Two-sided bounds on the three lowest P° levels of charges −3, −1, +6 with masses 1, 1, ∞

Particles 1, 2 and 3 have charges −3, −1, +6 and masses 1, 1, ∞, and move in continuous space. With ħ = 1,
H = p₁²/2 + p₂²/2 − 18/r₁ − 6/r₂ + 3/r₁₂,
where r₁ and r₂ are measured from particle 3.
The P° sector has L = 1 and odd parity. Its continuum starts at E∞ = −162, the 1s energy of the pair (1, 3). Enclose its lowest levels E₁ ≤ E₂ ≤ E₃, relative to the binding energies Bₖ = E∞ − Eₖ.

Bounds and the final ranges are rounded outwards (lower ends down, upper ends up). Gaps, shortfalls and percentages in the text come from the printed numbers, unless stated otherwise.

Dropping the repulsion. Removing the positive term 3/r₁₂ lowers every level and leaves the hydrogenic energies −162/n₁² − 18/n₂², of which those with both particles above 1s lie in the continuum. So E₁ ≥ −166.5000 (1s2p), E₂ ≥ −164.0000 (1s3p), E₃ ≥ −163.1250 (1s4p) and E₄ ≥ −162.7200 (1s5p). Particle 1's orbital is named first. The radial functions begin 1s ∝ exp(−18r₁), 2p ∝ r₂ exp(−3r₂), 3p ∝ r₂(1 − r₂) exp(−2r₂), 4p ∝ r₂(1 − 1.5r₂ + 0.45r₂²) exp(−1.5r₂) and 5p ∝ r₂(1 − 1.8r₂ + 0.864r₂² − 0.1152r₂³) exp(−1.2r₂).

Bazley's projection. Part of the repulsion can be put back: summed over the lowest j of these states, Cauchy–Schwarz gives 1/r₁₂ ≥ Σ |m⟩(D⁻¹)ₘₙ⟨n| with Dₘₙ = ⟨m|r₁₂|n⟩. For 1s2p, 1s3p, 1s4p and 1s5p,
D ≈ [0.838, −0.294, −0.123, −0.0740; −0.294, 2.09, −0.626, −0.256; −0.123, −0.626, 3.83, −1.06; −0.0740, −0.256, −1.06, 6.08],
3D⁻¹ ≈ [3.85, 0.634, 0.260, 0.119; 0.634, 1.64, 0.325, 0.133; 0.260, 0.325, 0.893, 0.172; 0.119, 0.133, 0.172, 0.531],
whose diagonal keeps 86%, 82%, 80% and 74% of their mean repulsions 4.49, 2.00, 1.12 and 0.720. Adding such a matrix, unrounded, to the j energies and diagonalizing gives the bounds below, for some of the j tried. States left out keep their energies, and are named in brackets where they set a bound.
j | up to | E₁ ≥ | E₂ ≥ | E₃ ≥ | E₄ ≥
1 | 1s2p | −164.0000 (1s3p) | −163.1250 (1s4p) | −162.9199 | −162.7200 (1s5p)
2 | 1s3p | −163.1551 | −163.1250 (1s4p) | −162.7200 (1s5p) | −162.5000 (1s6p)
3 | 1s4p | −163.1551 | −162.7200 (1s5p) | −162.5059 | −162.5000 (1s6p)
4 | 1s5p | −163.1550 | −162.5100 | −162.5000 (1s6p) | −162.3674 (1s7p)
5 | 1s6p | −163.1549 | −162.5100 | −162.3674 (1s7p) | −162.2856
6 | 1s7p | −163.1548 | −162.5100 | −162.2857 | −162.2813 (1s8p)
7 | 1s8p | −163.1548 | −162.5100 | −162.2857 | −162.2223 (1s9p)
8 | 1s9p | −163.1547 | −162.5100 | −162.2857 | −162.1823
14 | 1s15p | −163.1546 | −162.5100 | −162.2857 | −162.1823

Temple and Lehmann. Take the bound on E₄ as ρ = −162.1823. No level lies between E₃ and ρ, so (H − E₃)(H + 162.1823) ≥ 0. Any ψ with ⟨H⟩ < −162.1823 and variance σ² then gives E₃ ≥ ⟨H⟩ − σ²/(−162.1823 − ⟨H⟩). Temple's bound uses the third Rayleigh–Ritz function, and Lehmann's the function that maximizes the right-hand side, among
ψ = [w₂P(Ω) + w₁P(Ω − 2)] exp(−18r₁ − 0.58r₂) + [w₂P(Ω − 2) + w₁P(Ω − 3)] exp(−18r₁ − 3.2r₂) + [w₂P(Ω − 1) + w₁P(Ω − 2)] exp(−21r₁ − 21r₂),
where wⱼ = xⱼ + iyⱼ, and each P(n) is any polynomial of degree n in r₁, r₂, r₁₂ (absent for n < 0). For φ = w₂ exp(−18r₁ − 0.58r₂), with θᵢ the angle at particle i,
Hφ/φ ≈ −162.17 − 4.84/r₂ + 3/r₁₂,
[H, r₁₂]φ/φ ≈ −3/r₁₂ + 18 cos θ₁ + 0.58 cos θ₂ + w₁/(w₂r₁₂),
so a factor 1 + 1.5r₁₂ cancels φ's pole at r₁₂ = 0. The table gives the Ritz upper bound, that function's variance, the two lower bounds, and the gap from Lehmann to Ritz.
Ω | terms | Ritz | σ² | Temple | Lehmann | gap/B₃ | seconds
1 | 5 | −0.53 | 8760 | – | – | – | 0.01
2 | 17 | −162.2587 | 0.0612 | −163.06 | −162.303 | 0.16 | 0.03
3 | 43 | −162.2785 | 0.0449 | −162.75 | −162.2866 | 0.029 | 0.1
4 | 89 | −162.2812 | 0.00532 | −162.335 | −162.2841 | 0.010 | 0.3
5 | 161 | −162.28133 | 2.72e-4 | −162.2841 | −162.28195 | 0.0022 | 1
6 | 265 | −162.281343 | 2.20e-5 | −162.28157 | −162.281416 | 2.6e-4 | 3
Up to Ω = 1 the Ritz value exceeds −162.1823, so no lower bound is given. Interval arithmetic certifies −162.281416 ≤ E₃ ≤ −162.281343, and the upper bound gives the scale B₃ ≈ 0.2813.

A certificate of 10 terms:
ψ = (1 − 1.57r₂ + 0.644r₂² − 0.0681r₂³) w₂ exp(−18r₁ − 0.58r₂) + (−1.51 − 3.33r₂ − 0.0881r₁₂) w₂ exp(−18r₁ − 3.2r₂) + (−0.28 − 35.1r₂r₁₂ − 13.7r₁r₁₂) w₂ exp(−21r₁ − 21r₂)
has ⟨H⟩ ≈ −162.22453 and σ² ≈ 0.002627. Subtracting 0.002627/0.04223 gives E₃ ≥ −162.2868, which is 0.019 B₃ short of the upper bound. Refitting without each term in turn, with unrounded coefficients, multiplies the shortfall by 1.1, 1.2, 1.7, 2.7, 1.7, 1.3, 1.0, 1.0, 1.0, 1.0. With so few terms the bound is still weaker than Bazley's −162.2857.

Where the slack in E₃ is. By quadrature, each range of the larger distance holds these shares of the Ritz function's probability and variance:
max(r₁, r₂) | probability at Ω = 4 | σ² at Ω = 2 | σ² at Ω = 4
below 0.03 | < 0.1% | 5.7% | 14.1%
0.03 to 0.5 | 0.3% | 83.7% | 76.6%
0.5 to 8 | 50.2% | 9.9% | 8.9%
8 to 20 | 49.5% | 0.7% | 0.3%
above 20 | < 0.1% | < 0.1% | 0.1%

Level 2. The lower bound on E₃, rounded down, now serves as ρ = −162.282, with
ψ = [w₂P(Ω) + w₁P(Ω − 2)] exp(−18r₁ − 0.77r₂) + [w₂P(Ω − 2) + w₁P(Ω − 3)] exp(−18r₁ − 3.7r₂) + [w₂P(Ω − 1) + w₁P(Ω − 2)] exp(−21r₁ − 21r₂). Its first term has Hφ/φ ≈ −162.30 − 4.46/r₂ + 3/r₁₂.
Ω | terms | Ritz | σ² | Temple | Lehmann | gap/B₂ | seconds
1 | 5 | −162.462 | 0.0218 | −162.59 | −162.547 | 0.17 | 0.01
2 | 17 | −162.495 | 0.0607 | −162.78 | −162.518 | 0.046 | 0.04
3 | 43 | −162.5000 | 0.0134 | −162.562 | −162.5021 | 0.0042 | 0.09
4 | 89 | −162.5002 | 0.001573 | −162.5075 | −162.5013 | 0.0022 | 0.3
5 | 161 | −162.50021 | 1.71e-4 | −162.50100 | −162.50056 | 7.0e-4 | 1
6 | 265 | −162.500213 | 1.77e-5 | −162.500295 | −162.500255 | 8.4e-5 | 4
At Ω = 2, by the unrounded values, Lehmann gives up about 0.11 in ⟨H⟩ to cut σ² from 0.0607 to 0.0137. So −162.500255 ≤ E₂ ≤ −162.500213, and the upper bound gives the scale B₂ ≈ 0.5002.

A certificate of 9 terms:
ψ = (1 − 1.7r₂ + 0.1r₁r₂ − 0.1r₁r₁₂ + 0.16r₂³ − 0.033r₁r₂² + 0.033r₁r₂r₁₂) w₂ exp(−18r₁ − 0.77r₂) + (−1.2 − 2.6r₂) w₂ exp(−18r₁ − 3.7r₂)
has ⟨H⟩ ≈ −162.35037 and σ² ≈ 0.01039. Subtracting 0.01039/0.06837 gives E₂ ≥ −162.5024, which is 0.0044 B₂ short of the upper bound. Refitted without each term in turn, the shortfall grows by factors of 1.2, 2.7, 1.1, 1.1, 22, 1.1, 1.1, 1.6, 1.2.

What mattered for E₂. With the space at Ω = 4 restricted in one way at a time, the unrounded bounds lie this far from the unrounded Ritz value at Ω = 6, in units of B₂:
restriction | terms | Ritz above | Lehmann below
full space | 89 | 1.0e-5 | 0.0021
without exp(−18r₁ − 3.7r₂) | 75 | 1.3e-4 | 0.0030
without exp(−21r₁ − 21r₂) | 59 | 2.8e-5 | 0.0028
no r₁₂ in P | 46 | 1.8e-4 | 0.0034
even powers of r₁₂ in P | 59 | 5.8e-5 | 0.0030
P linear in r₁₂ | 72 | 1.3e-5 | 0.0025
P quadratic in r₁₂ | 84 | 1.1e-5 | 0.0022
only the factor w₂ | 65 | 1.8e-5 | 0.0025
exact cusps for each factor and exponential | 51 | 0.0080 | 0.0033

Level 1. The lower bound on E₂, rounded down, now serves as ρ = −162.501, with
ψ = [w₂P(Ω) + w₁P(Ω − 2)] exp(−18r₁ − 2.5r₂) + [w₂P(Ω − 1) + w₁P(Ω − 2)] exp(−21r₁ − 21r₂). Its first term has Hφ/φ ≈ −165.125 − 1/r₂ + 3/r₁₂.
Ω | terms | Ritz | σ² | Temple | Lehmann | gap/B₁ | seconds
0 | 1 | −162.627 | 2.65 | −184 | −184 | 19 | 0.01
1 | 5 | −163.053 | 0.674 | −164.3 | −163.52 | 0.41 | 0.01
2 | 16 | −163.114 | 0.281 | −163.58 | −163.195 | 0.072 | 0.04
3 | 38 | −163.124 | 0.0657 | −163.23 | −163.142 | 0.016 | 0.1
4 | 75 | −163.125495 | 0.01343 | −163.148 | −163.1287 | 0.0028 | 0.3
5 | 131 | −163.125634 | 0.00158 | −163.1282 | −163.12613 | 4.4e-4 | 0.8
6 | 210 | −163.125647 | 2.47e-4 | −163.12605 | −163.125716 | 6.1e-5 | 2
At Ω = 2, by the unrounded values, Lehmann gives up about 0.0065 in ⟨H⟩ to cut σ² from 0.281 to 0.0523. So −163.125716 ≤ E₁ ≤ −163.125647, and the upper bound gives the scale B₁ ≈ 1.126.

A certificate of 8 terms:
ψ = (1 + 1.4r₂ + 0.11r₁₂ − 0.4r₁r₂ + 0.4r₁r₁₂ − 0.035r₁₂² + 0.61r₂³) w₂ exp(−18r₁ − 2.5r₂) + (36r₂r₁₂) w₂ exp(−21r₁ − 21r₂)
has ⟨H⟩ ≈ −163.1225 and σ² ≈ 0.0333. Subtracting 0.0333/0.6215 gives E₁ ≥ −163.177, which is 0.046 B₁ short of the upper bound. Refitted without each term in turn, the shortfall grows by factors of 8.2, 5.3, 1.4, 1.3, 1.3, 1.2, 5.4, 1.3. With so few terms the bound is still weaker than Bazley's −163.1546.

Uncertified moments of three trial functions for E₁, where a cusp is the mean logarithmic slope of ψ at contact:
function | Ritz, Ω = 2 | Lehmann, Ω = 2 | Ritz, Ω = 6
⟨r₁⟩ | 0.08334 | 0.08333 | 0.08333
⟨r₂⟩ | 1.559 | 1.486 | 1.665
⟨r₁₂⟩ | 1.562 | 1.488 | 1.668
⟨1/r₁₂⟩ | 0.7805 | 0.8142 | 0.7505
cusp in r₁ (Kato's value: −18) | −18.00 | −18.00 | −18.00

Bazley's slack. At j = 14, with an eigenvector of about 0.781 1s2p − 0.624 1s3p − 0.013 1s5p − 0.0095 1s6p + …, the bound E₁ ≥ −163.1546 falls short of the best upper bound by 0.026 B₁. By the unrounded bounds, adding the single state 2s2p recovers 0.16% of the shortfall, 2p2s 3.4%, 2s3p 0.0018%, 2p3s 0.031%, 2p3d 3.2% and 3s2p 0.018%. These gains needn't add, and these states together recover 6.8%.

What follows. Far out, particle 2 feels −3/r, so B = 4.5/ν² defines an effective quantum number ν. The last 3 columns show how far each lower bound falls short of the best upper one, divided by that level's scale.
k | Bₖ | ν | no repulsion | Bazley | Lehmann
1 | 1.125647 to 1.125716 | 1.99936 to 1.99943 | 3.0 | 0.026 | 6.1e-5
2 | 0.500213 to 0.500255 | 2.9992 to 2.9994 | 3.0 | 0.020 | 8.4e-5
3 | 0.281343 to 0.281416 | 3.9988 to 3.9994 | 3.0 | 0.015 | 2.6e-4